Choosing moments to bound the energy of a C₂₂H₁₆ hydrocarbon with four hexagons in the Hubbard model

The molecule is C₂₂H₁₆, with the SMILES c1ccc(-c2cc3ccccc3cc2-c2ccccc2)cc1. Its 22 carbons, numbered in that order, have one π orbital each, and the 25 bonds are 1–2–…–20, 21–22, 1–22, 4–21, 5–14, 7–12 and 15–20. The Hamiltonian is H = −t Σ hᵢⱼ + U Σ nᵢ↑nᵢ↓, where hᵢⱼ = Σσ (c†ᵢσ cⱼσ + h.c.) hops along a bond. Here t = 1 and U = 1.5, so energies are in units of t.

E₀ is the lowest energy of this finite lattice model with 22 π electrons. Which of nine families of constraints raise a lower bound on it most cheaply?

Bounds are rounded outwards (lower ones down, upper ones up), and in the table of candidates, shares between 1.5% and 2% are rounded down. Unless stated otherwise, gaps and percentages come from the printed numbers.

The Hückel levels are ±2.462, ±2.115, ±2.082, ±1.676, ±1.380, ±1.215, ±1.103, ±1 (twice), ±0.648 and ±0.551, so 22 free electrons close a shell below a gap of 1.102, at a total of −30.46. With the interaction, the best determinant found gives E₀ ≤ −22.214, and a matrix-product state of bond dimension 200 gives E₀ ≤ −23.001. Their difference, 0.787, serves as the correlation energy.

A ground state makes the matrix ⟨A†B⟩ positive semidefinite for A, B in any list of operators, and has ⟨A†(Σnᵢ − 22)⟩ = 0, so the least ⟨H⟩ under these conditions is a lower bound. The first list has 1, cᵢσ, nᵢ, nᵢ↑nᵢ↓, cᵢ↑cᵢ↓, the spins Sᵢ and their adjoints. Averaging over spin rotations, particle–hole conjugation and the eight permutations of the atoms that preserve H leaves 391 unknown moments, and the bound is −30.465, which up to rounding is no better than dropping the interaction. No state has the optimal moments found. They make atom 4 empty, single and double with probabilities p₀ = 0.000, p₁ = 1.000 and p₂ = 0.000, for which Cauchy–Schwarz limits √(⟨h₃₄⟩² + ⟨h₄₅⟩² + ⟨h₄,₂₁⟩²) to √(8p₁)(√p₀ + √p₂) = 0.00, yet they have √(1.231² + 0.760² + 1.231²) = 1.90.

At atom 4 the equations of motion are
  [c₄↑, H] = −c₃↑ − c₅↑ − c₂₁↑ + 1.5n₄↓c₄↑,
  [n₄↓c₄↑, H] = 1.5n₄↓c₄↑ − (n₄↓c₃↑ − S⁻₄c₃↓ + c†₃↓c₄↑c₄↓) − (n₄↓c₅↑ − S⁻₄c₅↓ + c†₅↓c₄↑c₄↓) − (n₄↓c₂₁↑ − S⁻₄c₂₁↓ + c†₂₁↓c₄↑c₄↓).
They suggest some of these nine candidates, each taken together with adjoints, spin-rotated images and i ↔ j:
- Hubbard operators: nᵢ↓cᵢ↑ on the 22 atoms
- bond hops: c†ᵢσ cⱼσ′ on the 25 bonds
- spin-dressed electrons: Sᶻᵢcⱼ↑ + S⁻ᵢcⱼ↓ on the 25 bonds
- charge-dressed electrons: nᵢcⱼ↑ on the 25 bonds
- assisted hops: Σσ (nᵢ,−σ − ½)c†ᵢσ cⱼσ on the 25 bonds
- spin-dressed Hubbard operators: Sᶻᵢ(nⱼ↓ − ½)cⱼ↑ + S⁻ᵢ(nⱼ↑ − ½)cⱼ↓ on the 25 bonds
- distant charge dressings: nᵢcₖ↑ on the 34 pairs i, k two bonds apart
- distant pair dressings: c†ₖ↓cᵢ↑cᵢ↓ on the 34 pairs i, k two bonds apart
- three-site density matrices: ρ ⪰ 0 on the 34 connected triples

Each round tries every candidate left. The table gives the share of the remaining gap that it closes, and in brackets the moments that it adds. Of those that close at least 2% and a third of the round's largest share, the best per added moment is kept. A row ends when its family is kept, and too large means over 3500 moments. We stop after five rounds. Figures for sets whose bounds aren't printed use unrounded values.

candidate | round 1 | round 2 | round 3 | round 4 | round 5
Hubbard operators | 93% (120)
bond hops | 79% (532) | 0% (532) | 1.8% (518) | 7% (518) | 0% (464)
spin-dressed electrons | 0% (345) | 52% (492)
charge-dressed electrons | 54% (345) | 24% (492) | 6% (800) | 5% (1108) | 3% (1042)
assisted hops | 35% (1043) | 0% (1032) | 0% (1032) | 0.4% (1006) | <0.1% (898)
spin-dressed Hubbard operators | 0% (371) | 22% (492) | 19% (788)
distant charge dressings | 0% (553) | 8% (769) | 11% (1226) | 16% (1622) | too large
distant pair dressings | 0% (585) | 5% (801) | 8% (1258) | 14% (1654) | too large
three-site density matrices | 64% (489) | 10% (452) | 4% (386) | 15% (332)

round | added | moments | largest block | seconds for the kept set | E₀ ≥ | gap/correlation energy
1 | Hubbard operators | 511 | 18 | 0.3 | −23.529 | 67%
2 | spin-dressed electrons | 1003 | 37 | 1.1 | −23.254 | 32%
3 | spin-dressed Hubbard operators | 1791 | 56 | 4.0 | −23.206 | 26%
4 | three-site density matrices | 2123 | 56 | 9.0 | −23.176 | 22%
5 | charge-dressed electrons | 3165 | 75 | 26 | −23.170 | 21%

The spin-dressed electrons work together with the Hubbard operators: they raise the bound by under 0.001 in round 1, but by 0.275 in round 2. Once the Hubbard operators are in, the gain from bond hops falls from 5.876 to under 0.001. Leaving one family out of the final set multiplies its gap by 4.2 (Hubbard operators), 1.71 (spin-dressed electrons), 1.24 (spin-dressed Hubbard operators), 1.15 (three-site density matrices) and 1.04 (charge-dressed electrons).

Here are some uncertified moments of the optima found, beside the symmetry-averaged trial state's. Spin correlations are left out where the energy needn't fix them yet.

moment | round 1 | round 2 | round 5 | trial state
⟨n₁↑n₁↓⟩ | 0.172 | 0.187 | 0.192 | 0.199
⟨n₂↑n₂↓⟩ | 0.177 | 0.190 | 0.194 | 0.199
⟨n₃↑n₃↓⟩ | 0.170 | 0.185 | 0.190 | 0.199
⟨n₄↑n₄↓⟩ | 0.183 | 0.199 | 0.203 | 0.208
⟨n₅↑n₅↓⟩ | 0.178 | 0.195 | 0.199 | 0.207
⟨n₆↑n₆↓⟩ | 0.159 | 0.178 | 0.184 | 0.197
⟨n₇↑n₇↓⟩ | 0.186 | 0.200 | 0.204 | 0.212
⟨h₁₂⟩ | 1.263 | 1.272 | 1.276 | 1.282
⟨h₂₃⟩ | 1.304 | 1.311 | 1.312 | 1.313
⟨h₃₄⟩ | 1.167 | 1.184 | 1.189 | 1.203
⟨h₄₅⟩ | 0.791 | 0.774 | 0.769 | 0.738
⟨h₅₆⟩ | 1.261 | 1.291 | 1.298 | 1.335
⟨h₅,₁₄⟩ | 0.997 | 1.004 | 1.006 | 0.993
⟨h₆₇⟩ | 1.091 | 1.093 | 1.096 | 1.087
⟨S₁·S₂⟩ | – | −0.230 | −0.223 | −0.215
⟨S₂·S₃⟩ | – | −0.243 | −0.236 | −0.226
⟨S₃·S₄⟩ | – | −0.199 | −0.193 | −0.186
⟨S₄·S₅⟩ | – | −0.098 | −0.082 | −0.065
⟨S₅·S₆⟩ | – | −0.243 | −0.237 | −0.232
⟨S₅·S₁₄⟩ | – | −0.150 | −0.137 | −0.122

With the multipliers checked in interval arithmetic, the families kept give −23.170 ≤ E₀ ≤ −23.001. For other values of U, here is the bracket with the first list and Hubbard operators, and the share of it that one more family closes.

U | 1 | 2 | 4 | 8 | 16
E₀ ≤ | −25.284 | −20.860 | −14.263 | −7.994 | −4.145
E₀ ≥ | −25.563 | −21.735 | −16.374 | −10.565 | −5.931
bond hops | 0% | 0% | 0% | 0% | 0%
spin-dressed electrons | 45% | 52% | 50% | 50% | 54%
charge-dressed electrons | 22% | 22% | 20% | 19% | 16%
assisted hops | 0% | 0% | 0% | 0% | 0%
spin-dressed Hubbard operators | 20% | 23% | 28% | 45% | 56%
distant charge dressings | 9% | 7% | 3% | 1% | 0.2%
distant pair dressings | 5% | 4% | 2% | 0.5% | 0.1%
three-site density matrices | 8% | 11% | 16% | 27% | 39%